Density-matrix bounds for H₂PNH⁺ as the P–N bond stretches, (8e, 7o)

The model geometry is planar Cs, with these bond lengths in Å: P–N 1.52; N–H1 1.02; P–H2 1.41; P–H3 1.40. Angles: H2–P–N 129°, H3–P–N 116°, H1–N–P 128°. Dihedral: H2–P–N–H1 0°. From there P–N is set to r = 1.3, 1.52, 1.8, 2.2, 2.6, 3 and 3.8 Å, the pieces moving rigidly. At each point H is the Coulomb Hamiltonian of 8 electrons in the 7 natural orbitals of a ¹A′ CASSCF/cc-pVDZ solution, with 8 inner orbitals (7 a′, 1 a″) kept full. This finite model is defined by its integrals in double precision, and its lower bounds say nothing about the continuum.

Orbitals at 1.52 Å (Cs labels; main atomic weights):
1 (a′): σ(P–N); N 2s 58%, N 2p 20%
2 (a′): σ(N–H1); N 2p 53%, H1 1s 33%
3 (a′): σ(P–N); N 2p 70%, P 3p 18%
4 (a″): π(P–N); N 2p 54%, P 3p 45%
5 (a″): π*(P–N); P 3p 51%, N 2p 46%
6 (a′): σ*(P–N); P 3p 26%, N 2p 24%, P 3s 19%, non-valence 15%
7 (a′): σ*(N–H1); H1 1s 57%, N 2p 26%

E(r) is H's lowest singlet eigenvalue, in millihartree (mEh) from −396.585 hartree. The correlation energy will mean its depth below the restricted Hartree–Fock solution of H that is reached from Φ, the closed-shell determinant of these orbitals with most weight in that state. How do the lower bounds hold up along this path, and do MP2 or coupled cluster fall below them?

Energy bounds are rounded outwards (lower ones down, upper ones up), and MP2, CCSD and CCSD(T) energies towards E. The bounds' gaps, and the percentages that follow, come from the printed numbers.

⟨H⟩ is linear in the one- and two-electron density matrices (the moments), so its minimum under conditions that every state obeys is a lower bound, here certified in interval arithmetic. The minimizing moments are called the optimum. With annihilators a, occupations n = a†a and their total N, ⟨B†B⟩ ≥ 0 for any linear combination B of monomials aa (D), a†a† (Q) or a†a (G). For aaa (T1) or a†aa (T2), the three-electron terms cancel in ⟨B†B + BB†⟩ ≥ 0. The moments are spin-invariant, and obey the sum rules ⟨X(N − 8)⟩ = ⟨XS_z⟩ = 0 for X = 1 or a†a.

Full CI gives the trial state Ψ (¹A′), which is numerically exact, so the gaps below are the lower bounds' own slack.
r | natural occupations | weight of Φ | correlation energy | E ≤
1.3 Å | 2.00 1.98 1.98 1.96 0.04 0.02 0.02 | 0.96 | 83.7 | −8.614
1.52 Å | 2.00 1.98 1.97 1.92 0.08 0.03 0.02 | 0.93 | 100 | −100.535
1.8 Å | 1.99 1.98 1.94 1.82 0.19 0.06 0.02 | 0.87 | 134 | −65.942
2.2 Å | 1.99 1.98 1.81 1.54 0.46 0.19 0.02 | 0.69 | 195 | 7.635
2.6 Å | 2.00 1.98 1.56 1.24 0.76 0.44 0.03 | 0.46 | 178 | 41.079
3 Å | 2.00 1.98 1.33 1.09 0.91 0.67 0.03 | 0.31 | 162 | 54.735
3.8 Å | 2.00 1.98 1.10 1.02 0.98 0.90 0.03 | 0.22 | 152 | 65.52

Lower bounds, with each gap as a share of the correlation energy:
r | DQ | DQG | DQG+T1 | DQG+T1+T2
1.3 Å | −359 (419%) | −13.22 (5.5%) | −10.65 (2.4%) | −8.858 (0.29%)
1.52 Å | −488 (387%) | −107.52 (7.0%) | −103.70 (3.2%) | −100.916 (0.38%)
1.8 Å | −526 (343%) | −78.23 (9.2%) | −71.56 (4.2%) | −66.730 (0.59%)
2.2 Å | −579 (301%) | −8.76 (8.4%) | −0.36 (4.1%) | 6.039 (0.82%)
2.6 Å | −646 (386%) | 25.56 (8.7%) | 34.45 (3.7%) | 39.605 (0.83%)
3 Å | −702 (467%) | 41.23 (8.3%) | 49.94 (3.0%) | 53.520 (0.75%)
3.8 Å | −783 (558%) | 53.72 (7.8%) | 59.56 (3.9%) | 62.67 (1.9%)
mean seconds | 0.2 | 0.3 | 0.6 | 3.2

Next is the DQG optimum, uncertified. An eigenvalue is the least value of a condition's mean square over B with coefficients of norm 1 (– if above −10⁻⁵).
r | DQG gap | largest difference from Ψ's occupations | T1 eigenvalue | T2 eigenvalue | gap closed by T1
1.3 Å | 4.606 | 0.0054 | −0.0028 | −0.0042 | 56%
1.52 Å | 6.985 | 0.013 | −0.0038 | −0.0057 | 55%
1.8 Å | 12.288 | 0.025 | −0.0092 | −0.017 | 54%
2.2 Å | 16.395 | 0.055 | −0.023 | −0.040 | 51%
2.6 Å | 15.519 | 0.050 | −0.032 | −0.044 | 57%
3 Å | 13.505 | 0.066 | −0.041 | −0.066 | 64%
3.8 Å | 11.80 | 0.077 | −0.059 | −0.096 | 49%

At 1.52 Å, Ψ has the leading weights |2222000⟩ 0.934, |2220200⟩ 0.031, |2211110⟩ 0.013 (digits are occupations of that point's natural orbitals, in order). The DQG optimum violates T1, for example on orbitals 2 [σ(N–H1)], 3 [σ(P–N)], 6 [σ*(P–N)] and 7 [σ*(N–H1)]. Take B₁ = a₆↑a₂↓a₂↑ and B₂ = a₇↑a₃↑a₂↓ (braces are anticommutators).
rounded mean of | Ψ | DQG
{B₁†, B₁} = n₂↑n₂↓n₆↑ + (1−n₂↑)(1−n₂↓)(1−n₆↑) = 1 − n₂↑ − n₂↓ − n₆↑ + n₂↑n₂↓ + n₂↑n₆↑ + n₂↓n₆↑ | 0.0196 | 0.0216
{B₂†, B₂} = n₂↓n₃↑n₇↑ + (1−n₂↓)(1−n₃↑)(1−n₇↑) | 0.0039 | 0.0026
{B₁†, B₂} = −[n₂↓ + (1−n₂↓)]a†₂↑a†₆↑a₇↑a₃↑ = −a†₂↑a†₆↑a₇↑a₃↑ | 0.0081 | 0.0089
In the last column the cross term's size exceeds the Cauchy–Schwarz limit √(0.0216×0.0026) = 0.0075. For B = B₁ − 2B₂, ⟨B†B + BB†⟩ = 0.0216 + 4×0.0026 − 4×0.0089 = −0.0036, against 0.0028 in Ψ. Alone, this 2×2 block gives E ≥ −107.46, closing 0.9% of the gap.

That optimum also violates T2, for example on orbitals 3 [σ(P–N)], 5 [π*(P–N)] and 6 [σ*(P–N)]. For B = a†₅↓a₆↑a₃↑, {B†, B} = n₃↑(1−n₅↓)n₆↑ + (1−n₃↑)n₅↓(1−n₆↑) = n₅↓ − n₃↑n₅↓ + n₃↑n₆↑ − n₅↓n₆↑ has the mean 0.0014 in Ψ, but −0.0009 in that optimum. Alone, this inequality gives E ≥ −107.50, closing 0.3% of the gap.

At 2.2 Å, where the DQG gap is largest in mEh, Ψ has the leading weights |2222000⟩ 0.689, |2220200⟩ 0.171, |2211110⟩ 0.061. The DQG optimum violates T2, for example on orbitals 3 [σ(P–N)], 4 [π(P–N)], 5 [π*(P–N)] and 6 [σ*(P–N)]. Take B₁ = a†₃↓a₅↑a₄↑ and B₂ = a†₅↓a₆↑a₅↑.
rounded mean of | Ψ | DQG
{B₁†, B₁} = (1−n₃↓)n₄↑n₅↑ + n₃↓(1−n₄↑)(1−n₅↑) = n₃↓ − n₃↓n₄↑ − n₃↓n₅↑ + n₄↑n₅↑ | 0.003 | 0.001
{B₂†, B₂} = n₅↑(1−n₅↓)n₆↑ + (1−n₅↑)n₅↓(1−n₆↑) | 0.002 | 0.000
{B₁†, B₂} = −[n₅↑ + (1−n₅↑)]a†₄↑a†₅↓a₆↑a₃↓ = −a†₄↑a†₅↓a₆↑a₃↓ | 0.000 | 0.009
In the last column B₂ has a mean square of about zero, which by Cauchy–Schwarz leaves no room for such a cross term. For B = B₁ − B₂, ⟨B†B + BB†⟩ = 0.001 + 0.000 − 2×0.009 = −0.017, against 0.005 in Ψ. Alone, this 2×2 block gives E ≥ −8.51, closing 1.5% of the gap.

That optimum also violates T1, for example on orbitals 3 [σ(P–N)], 4 [π(P–N)], 5 [π*(P–N)] and 6 [σ*(P–N)]. Take B₁ = a₅↓a₄↑a₃↑ and B₂ = a₆↑a₃↓a₃↑.
rounded mean of | Ψ | DQG
{B₁†, B₁} = n₃↑n₄↑n₅↓ + (1−n₃↑)(1−n₄↑)(1−n₅↓) = 1 − n₃↑ − n₄↑ − n₅↓ + n₃↑n₄↑ + n₃↑n₅↓ + n₄↑n₅↓ | 0.002 | 0.001
{B₂†, B₂} = n₃↑n₃↓n₆↑ + (1−n₃↑)(1−n₃↓)(1−n₆↑) | 0.004 | 0.000
{B₁†, B₂} = [n₃↑ + (1−n₃↑)]a†₄↑a†₅↓a₆↑a₃↓ = a†₄↑a†₅↓a₆↑a₃↓ | 0.000 | −0.009
In the last column B₂ has a mean square of about zero, which by Cauchy–Schwarz leaves no room for such a cross term. For B = B₁ + B₂, ⟨B†B + BB†⟩ = 0.001 + 0.000 − 2×0.009 = −0.017, against 0.006 in Ψ. Alone, this 2×2 block gives E ≥ −8.52, closing 1.5% of the gap.

At 3.8 Å, Ψ has the leading weights |2211110⟩ 0.242, |2222000⟩ 0.216, |2220200⟩ 0.205. The DQG optimum violates T1, for example on orbitals 3 [σ(P–N)], 4 [π(P–N)], 5 [π*(P–N)] and 6 [σ*(P–N)]. Take B₁ = a₅↓a₅↑a₃↑ and B₂ = a₆↓a₅↑a₄↑.
rounded mean of | Ψ | DQG
{B₁†, B₁} = n₃↑n₅↑n₅↓ + (1−n₃↑)(1−n₅↑)(1−n₅↓) = 1 − n₃↑ − n₅↑ − n₅↓ + n₃↑n₅↑ + n₃↑n₅↓ + n₅↑n₅↓ | 0.374 | 0.452
{B₂†, B₂} = n₄↑n₅↑n₆↓ + (1−n₄↑)(1−n₅↑)(1−n₆↓) | 0.164 | 0.028
{B₁†, B₂} = [n₅↑ + (1−n₅↑)]a†₃↑a†₅↓a₆↓a₄↑ = a†₃↑a†₅↓a₆↓a₄↑ | −0.247 | −0.165
In the last column the cross term's size exceeds the Cauchy–Schwarz limit √(0.452×0.028) = 0.112. For B = B₁ + 2B₂, ⟨B†B + BB†⟩ = 0.452 + 4×0.028 − 4×0.165 = −0.096, against 0.042 in Ψ. Alone, this 2×2 block gives E ≥ 53.77, closing 0.4% of the gap.

MP2, CCSD (iterated from the CISD amplitudes) and CCSD(T) are floating-point values for the same H, on the restricted Hartree–Fock solution that Φ relaxes to. A value below a lower bound is marked with the first rung that shows it. A – means that the method was not run, the reference being too poor, or did not converge. Unmarked values lie above E.
r | HOMO–LUMO gap (hartree) | MP2 | CCSD | CCSD(T)
1.3 Å | 0.85 | 0.8 | −8.07 | −8.23
1.52 Å | 0.63 | −88.1 | −99.53 | −99.83
1.8 Å | 0.45 | −47.6 | −63.3 | −64.29
2.2 Å | 0.32 | 97.7 | 15.7 | −8.0 < DQG+T1
2.6 Å | 0.29 | 188.2 | 57.4 | 18.2 < DQG
3 Å | 0.28 | 190.4 | – | –
3.8 Å | 0.25 | 191.6 | – | –
CCSD(T) is below this H's exact energy at 2.2 Å and 2.6 Å, at 2.6 Å by at least 39.605 − 18.2 = 21.405 mEh (12% of the correlation energy).

One point's lower bound and another's upper bound enclose E(3.8 Å) − E(1.52 Å), which the trial energies put at 166.055.
conditions | at least | at most | width over that
DQG | 53.72 − (−100.535) = 154.255 | 65.52 − (−107.52) = 173.04 | 11%
DQG+T1 | 59.56 − (−100.535) = 160.095 | 65.52 − (−103.70) = 169.22 | 5.5%
DQG+T1+T2 | 62.67 − (−100.535) = 163.205 | 65.52 − (−100.916) = 166.436 | 1.9%
DQG proves that 1.52 Å is the lowest of these points in this orbital space, whereas DQ cannot rule out 1.3 Å, 1.8 Å, 2.2 Å, 2.6 Å, 3 Å or 3.8 Å.